The spinless Salpeter equation for a particle of mass 0.5 in a potential that changes its power

In the continuum in three dimensions (ħ = c = 1), H = √(p² + 0.25) + V(r), with V = 30√(1 + r). Bound the lowest level E for ℓ = 0, 1 and 3. Gaps are relative to the kinetic energy, without the rest mass.

Bounds are rounded outwards (lower ones down, upper ones up). Gaps and other percentages come from the printed numbers.

Two local substitutes for the root give lower bounds. One is Herbst's inequality, which in the sector ℓ is |p| ≥ C/r with C = 2Γ(ℓ/2 + 1)²/Γ(ℓ/2 + ½)². It's applied after √(p² + 0.25) ≥ s|p| + 0.5√(1 − s²) for any s in [0, 1]. The other uses that the square root is operator monotone: for any φ(r), 0.25 + p² ≥ M = 0.25 + φ′ + (2ℓ + 2)φ/r − φ², so H ≥ V + √M if M ≥ 0. From above, the root lies below each tangent (0.25 + p² + μ²)/(2μ), which gives a Schrödinger operator, and Ritz's method can take it exactly in momentum space. All bounds are proved in interval arithmetic. Brackets show the gap to the best bound on the other side.

For ℓ = 0, where the kinetic energy is about 3.55 (uncertified):
- With C = 2/π and s = 0.99, V + 0.99C/r ≥ 35.999, with its minimum at r ≈ 0.22, and the mass adds about 0.0705, so E ≥ 36.06 (64%).
- φ = r/(0.04 + r²) gives M = 0.25 + 3/(0.04 + r²) − 3r²/(0.04 + r²)² and E ≥ 36.90 (41%), tightest at r ≈ 0.29.
- φ = 0.6r/(0.04 + r²) + r/(0.25 + r²) gives M = 0.25 + 1.8/(0.04 + r²) + 3/(0.25 + r²) − 1.56r²/(0.04 + r²)² − 1.2r²/((0.04 + r²)(0.25 + r²)) − 3r²/(0.25 + r²)² and E ≥ 37.26 (30%), tightest at r ≈ 0.24.
- The best φ solves a Klein–Gordon problem: a validated node count shows 0.25 + p² ≥ max(37.75 − V, 0)², so E ≥ 37.75 (17%).
- The nonrelativistic tangent μ = 0.5 adds 0.5 to the level of p² + V, at most 42.816, so E ≤ 43.32 (157%).
- The tangent μ = 4.2 adds about 2.130 to the level of p²/8.4 + V, at most 36.616, so E ≤ 38.75 (28%).
- The radial function e^(−4.8r) has ⟨V⟩ ≈ 34.293 and ⟨p²⟩ = 23.04, so Jensen's inequality would put its kinetic term below 4.826. Its momentum density, ∝ p²/(p² + 23.04)⁴, gives about 4.117, so E ≤ 38.41 (19%).
- Polynomials of 4, 6 and 8 terms times e^(−8r) give E ≤ 38.3403, 38.3383 and 38.3382 (1.2 s).
So 37.75 ≤ E ≤ 38.3382, a gap of 17%. The last Ritz step gained under 0.1% of that.

For ℓ = 1, where the kinetic energy is about 4.79 (uncertified):
- With C = π/2 and s = 1, V + C/r ≥ 39.344, with its minimum at r ≈ 0.35, so E ≥ 39.34 (35%).
- φ = 4.4e^(−0.5r) gives M = 0.25 + 17.6e^(−0.5r)/r − 2.2e^(−0.5r) − 19.36e^(−r) and E ≥ 40.04 (21%), tightest at r ≈ 0.34.
- φ = e^(−0.5r) + 16.5r e^(−2r) gives M = 0.25 + 4e^(−0.5r)/r − 0.5e^(−0.5r) − e^(−r) + 82.5e^(−2r) − 33r e^(−2r) − 33r e^(−2.5r) − 272.25r²e^(−4r) and E ≥ 40.39 (13%), tightest at r ≈ 0.31.
- The best φ gives E ≥ 40.80 (4.8%).
- The nonrelativistic tangent μ = 0.5 adds 0.5 to the level of p² + V, at most 47.883, so E ≤ 48.39 (158%).
- The tangent μ = 5.4 adds about 2.723 to the level of p²/10.8 + V, at most 38.642, so E ≤ 41.37 (12%).
- The radial function r e^(−5.8r) has ⟨V⟩ ≈ 35.8097 and ⟨p²⟩ = 33.64, so Jensen's inequality would put its kinetic term below 5.822. Its momentum density, ∝ p⁴/(p² + 33.64)⁶, gives about 5.2805, so E ≤ 41.10 (6.3%).
- Polynomials of 4, 6 and 8 terms times r e^(−8r) give E ≤ 41.0328, 41.0315 and 41.0314 (1.2 s).
So 40.80 ≤ E ≤ 41.0314, a gap of 4.8%. The last Ritz step gained under 0.1% of that.

For ℓ = 3, where the kinetic energy is about 6.56 (uncertified):
- With C = 9π/8 and s = 1, V + C/r ≥ 43.773, with its minimum at r ≈ 0.54, so E ≥ 43.77 (18%).
- φ = 6.5r/(0.25 + r²) gives M = 0.25 + 58.5/(0.25 + r²) − 55.25r²/(0.25 + r²)² and E ≥ 44.48 (7.1%), tightest at r ≈ 0.60.
- φ = 5r/(0.25 + r²) + 4.4r e^(−r) gives M = 0.25 + 45/(0.25 + r²) + 39.6e^(−r) − 4.4r e^(−r) − 35r²/(0.25 + r²)² − 44r²e^(−r)/(0.25 + r²) − 19.36r²e^(−2r) and E ≥ 44.58 (5.6%), tightest at r ≈ 0.59.
- The best φ gives E ≥ 44.881 (1.0%).
- The nonrelativistic tangent μ = 0.5 adds 0.5 to the level of p² + V, at most 55.6782, so E ≤ 56.179 (172%).
- The tangent μ = 7.2 adds about 3.6174 to the level of p²/14.4 + V, at most 41.5838, so E ≤ 45.202 (4.9%).
- The radial function r³ e^(−7.5r) has ⟨V⟩ ≈ 37.8751 and ⟨p²⟩ = 56.25, so Jensen's inequality would put its kinetic term below 7.5167. Its momentum density, ∝ p⁸/(p² + 56.25)¹⁰, gives about 7.1152, so E ≤ 44.991 (1.7%).
- Polynomials of 4, 6 and 8 terms times r³ e^(−8r) give E ≤ 44.94769, 44.94714 and 44.94708 (1.3 s).
So 44.881 ≤ E ≤ 44.94708, a gap of 1.0%. The last Ritz step gained under 0.1% of that.

The step from ℓ = 0 to ℓ = 1 is therefore between 2.46 and 3.29.